The vertical singlet–triplet gap of 4-cyanopyridine, by partitioning

4-Cyanopyridine, C₆H₄N₂, is the planar ring N–CH–CH–C(CN)–CH–CH, numbered 1 to 6 in that order, with C7–N8 on C4. The ring atoms lie on a circle in the yz plane, with z pointing from its centre to N1 and numbers increasing from +z towards +y, and outside bonds are radial. Its bonds, and their symmetric copies, are N1–C2 = 1.33, C2–C3 = 1.40, C3–C4 = 1.41, C4–C7 = 1.44, C7–N8 = 1.16 and C–H = 1.09 Å. Ĥ is the Coulomb Hamiltonian of 8 π electrons (46 more are frozen) in 8 orbitals: π₁² π₂² π₃² π₄² of Hartree–Fock (RHF) in cc-pVDZ, and the 4 virtual π combinations closest to the STO-3G space. Its rounded integrals define a finite-basis problem, not the continuum one. Energies are in mEh, with totals counted from E(RHF) = −338.448 Eh. The Fock levels are π₁ −576 (18% each on C4 and N1), π₂ −507 (35% on C7), π₃ −393 (28% on C4), π₄ −372 (26% each on C3 and C5), π₅ 141 (25% on C4), π₆ 198 (26% each on C2 and C6), π₇ 332 (31% on C7) and π₈ 450 (23% on C4). Percentages are uncertified weights of orbitals on atoms and, below, of vectors in excitations i → a of the RHF determinant (only the largest are listed). The active orbitals are then relaxed to minimize the mean energy of the two states below (CASSCF), and keep their names.

Bound G = E(triplet) − E(singlet) between the lowest states of each spin in these orbitals (labels in C₂v), from growing sets of perturbatively selected configurations. Bounds are rounded outwards. Widths are taken from the printed bounds; other table entries, intermediate steps and diagnostics use unrounded values.

As an exception, the bounds on G come from the printed bounds on the two energies. The Ritz bound U is rounded up.

Each set starts from the heaviest configuration in its spin's lowest state, as found by an untimed diagonalization. The kept configurations give a Ritz bound U, with residual r. Replacing Ĥ's block among the others by anything smaller gives a lower bound, as a small Schur complement. Two choices are a flat floor q, and a scaled diagonal U + κ(D − U), with D each configuration's mean energy. The best q and κ are found from that whole block, and proved by Cholesky factorizations. For small r, the scaled bound is usually about U − e₂/κ, where e₂ = Σr²/(D − U) is the second-order correction.

The singlet (924 ¹A₁ states) starts from RHF's occupations. Its largest second-order terms are 12.4 (π₃ π₄ → π₅ π₆), 11.4 (π₄² → π₆²) and 7.48 (π₃² → π₅²). With a residual norm of 281.10 and q = 186, the flat bound is 94.48 − √(91.52² + 281.10²) ≈ −201.2.
kept | ms | U | ‖r‖ | q | flat bound | e₂ | κ | scaled bound | state that limits κ
1 | 450 | 3.0 | 281 | 186 | −201.2 | 93.3 | 0.25 | −187.9 | 18% π₃² → π₅²
5 | 400 | −26.8 | 261 | 207 | −201.3 | 63.8 | 0.31 | −172.9 | 17% π₂ π₃ → π₅²
21 | 400 | −67.0 | 195 | 208 | −181.4 | 30.5 | 0.37 | −144.4 | 18% π₂ π₃ → π₅²
68 | 320 | −95.2 | 110 | 219 | −145.9 | 7.18 | 0.46 | −113.5 | 4.4% π₂ π₃ π₄ → π₅² π₆
179 | 440 | −100.9 | 72.9 | 261 | −121.8 | 2.79 | 0.52 | −107.1 | 2.7% π₁ π₃² → π₆² π₇
417 | 930 | −103.91 | 33.9 | 571 | −105.90 | 0.552 | 0.63 | −104.87 | 2.1% π₁ π₃² → π₆² π₇
With 179 kept, the scaled bound is 2.5 under the uncertified −104.557, and the flat one 17. Plain U − e₂ is no bound: with 1 kept it gives −90.3, above that −104.557.

The triplet (1176 ³A₁ states) starts from π₃ → π₅. Left outside is a state that is 81% π₄ → π₆, too low for a useful κ. With a residual norm of 283.88 and q = 58, the flat bound is 123.14 − √(65.14² + 283.88²) ≈ −168.2.
kept | ms | U | ‖r‖ | q | flat bound | e₂ | κ | scaled bound | state that limits κ
1 | 430 | 188.3 | 284 | 58 | −168.2 | – | – | – | 81% π₄ → π₆
8 | 820 | 137.1 | 272 | 185 | −117.7 | 88.5 | 0.10 | −98.8 | 32% π₁ → π₅
29 | 670 | 94.1 | 223 | 194 | −95.4 | 45.5 | 0.20 | −50.5 | 27% π₁ → π₅
81 | 930 | 67.4 | 173 | 232 | −70.5 | 25.0 | 0.30 | −19.6 | 26% π₃ π₄ → π₅ π₆
220 | 1300 | 41.3 | 103 | 558 | 15.2 | 6.85 | 0.48 | 23.6 | 4.6% π₁ π₂ π₃ → π₅ π₆²
531 | 1500 | 34.7 | 56.5 | 632 | 27.8 | 1.79 | 0.60 | 31.2 | 2.6% π₂² π₃ → π₆² π₈
With 220 kept, the scaled bound is 8.9 under the uncertified 32.508, and the flat one 17. Plain U − e₂ is no bound: with 8 kept it gives 48.6, above that 32.508. Ignoring the signs outside the kept 220, as Gershgorin's discs do, would cut κ from 0.48 to −0.82.

Factorizations show that no other symmetry of either spin in this space falls below its bound. Row by row, with the better lower bound, G lies in [−171.2, 376.2], [−72.0, 310.0], [16.5, 238.5], [75.6, 180.9], [124.5, 148.4] and [135.11, 139.57]. The last is [3.67, 3.80] eV, with a width of 3.3% of the uncertified |G| = 137.1 mEh. In this space the singlet is lower, as row 3 is the first to show.